One electron on the bare nuclei of C₂H₄S₂ (SMILES S/C=C\S)

The 8 nuclei of C₂H₄S₂ are fixed by this idealized Z-matrix, in bohr and degrees:
S1
C2 S1 3.25
C3 C2 2.55 S1 126
S4 C3 3.25 C2 126 S1 0
H5 S1 2.55 C2 99 C3 180
H6 C2 2.05 S1 116 H5 0
H7 C3 2.05 C2 118 S1 180
H8 S4 2.55 C3 98 C2 0
One nonrelativistic electron in ℝ³ has H = −½Δ − Σ Zᵢ/rᵢ in atomic units. We enclose the deepest levels of this ion, C₂H₄S₂⁴⁷⁺.

Bounds are rounded outwards (lower ones down, upper ones up). Percentages come from the printed numbers.

Near a nucleus Z, the other 7 attract by Φ + U₁ + U₂ + …, where the multipole Uₗ has the angular mean square (Mₗrˡ)²/(2l+1), so M₁ is the field. Its 1s level should be near e = −Z²/2 − Φ. Distances are shown rounded, but all sums use them unrounded.
S1: Φ = 6/3.25 + 6/5.18 + 16/6.37 + 1/2.55 + 1/4.54 + 1/7.01 + 1/4.87 ≈ 6.477, so e ≈ −134.477. The fields, 0.57 from C2, 0.39 from S4, 0.22 from C3, 0.15 from H5 and 3 more, combine to M₁ = 1.09; M₂ = 0.233 and M₃ = 0.066.
S4: Φ = 16/6.37 + 6/5.18 + 6/3.25 + 1/8.72 + 1/7.01 + 1/4.54 + 1/2.55 ≈ 6.386, so e ≈ −134.386. The fields, 0.57 from C3, 0.39 from S1, 0.22 from C2, 0.15 from H8 and 3 more, combine to M₁ = 1.19; M₂ = 0.222 and M₃ = 0.065.

Cutting space into disjoint balls and their exterior, with Neumann conditions, lowers every level. For a nucleus alone in a ball of radius d, the slopes of hydrogen's regular s and p solutions at Zd give floors, in units of Z²: S (d = 0.9) has its first two levels above −0.501×256 and −0.127×256; C (d = 0.7) has no level under −0.522×36; H (d = 0.6) has no level under −2.557. In S1's ball the others attract by at most Σ Z/(distance − 0.9) ≈ 6/2.35 + 6/4.28 + 16/5.47 + 1/1.65 + 1/3.64 + 1/6.11 + 1/3.97, which rounds up to 8.2. The exterior's potential is harmonic, so it is lowest on some ball's surface. For each ball, here are that attraction, the floors under its first two levels, and the floor under the potential on its surface.
ball | others | first | second | surface
S1 | 8.2 | −136.5 | −40.8 | −26.0
C2 | 14.7 | −33.5 | – | −23.3
C3 | 14.6 | −33.4 | – | −23.2
S4 | 8.1 | −136.4 | −40.7 | −25.9
H8 (the worst H) | 15.4 | −18.0 | – | −17.1
So at most 2 levels lie under ρ = −40.8, set by S1's second level, and the ground energy is at least −136.5, against −1152 for the united atom. The balls tried give no ρ a full hartree above the 1s levels of C, so those aren't enclosed.

With that count, Temple's lower bound lies about σ²/(−40.8 − e) under the energy of a trial function with variance σ². A plain 1s has σ² ≈ M₁²/Z² + 9M₂²/2Z⁴ + 45M₃²/Z⁶. The factor 1 + Σ Uₗ(1/(lZ²) + r/((l+1)Z)), over l ≤ L, cancels those multipoles and gains about 9M₁²/4Z⁴ + 15M₂²/2Z⁶ + 525M₃²/8Z⁸.
S1: σ² ≈ 1.09²/256 + 0.233²/14564 + 0.066²/372827 ≈ 0.0046, and with every remainder bounded it is at most 0.0047, costing 0.0047/93.7 = 5.0×10⁻⁵. Polarizing gains 4.1×10⁻⁵ + 2.4×10⁻⁸ + 6.7×10⁻¹¹, and leaves σ² ≤ 4.0×10⁻⁶, 2.5×10⁻⁸, 1.3×10⁻⁸ for L = 1, 2, 3.
S4: σ² ≈ 1.19²/256 + 0.222²/14564 + 0.065²/372827 ≈ 0.0055, and with every remainder bounded it is at most 0.0056, costing 0.0056/93.6 = 6.0×10⁻⁵. Polarizing gains 4.9×10⁻⁵ + 2.2×10⁻⁸ + 6.5×10⁻¹¹, and leaves σ² ≤ 3.7×10⁻⁶, 3.0×10⁻⁸, 1.8×10⁻⁸ for L = 1, 2, 3.

Lehmann's method treats the 2 functions together: if (H−λ)(H−ρ) is negative on the span of m of them, m levels lie between λ and ρ. Terms between sites are bounded by Cauchy–Schwarz. This and Ritz's upper bounds take 0.2 s of interval arithmetic. The table has each level's enclosure without polarization, its widths before rounding as L grows, and the best enclosure.
level | near | L=0 | widths at L=1, 2, 3 | best | width/Φ
1 | S1 | [−134.477063, −134.477012] | 4×10⁻⁸, 3×10⁻¹⁰, 1×10⁻¹⁰ | [−134.477054006, −134.477054005] | 2×10⁻⁸%
2 | S4 | [−134.386410, −134.386349] | 4×10⁻⁸, 3×10⁻¹⁰, 2×10⁻¹⁰ | [−134.386398608, −134.386398607] | 2×10⁻⁸%

The S levels spread over at least 0.0906, from S1 up to S4. To more digits S4's e is in [−134.3863497, −134.3863496], so level 2 lies between 4.89×10⁻⁵ and 4.91×10⁻⁵ below it. The balls' −136.5 was 1.5% too low.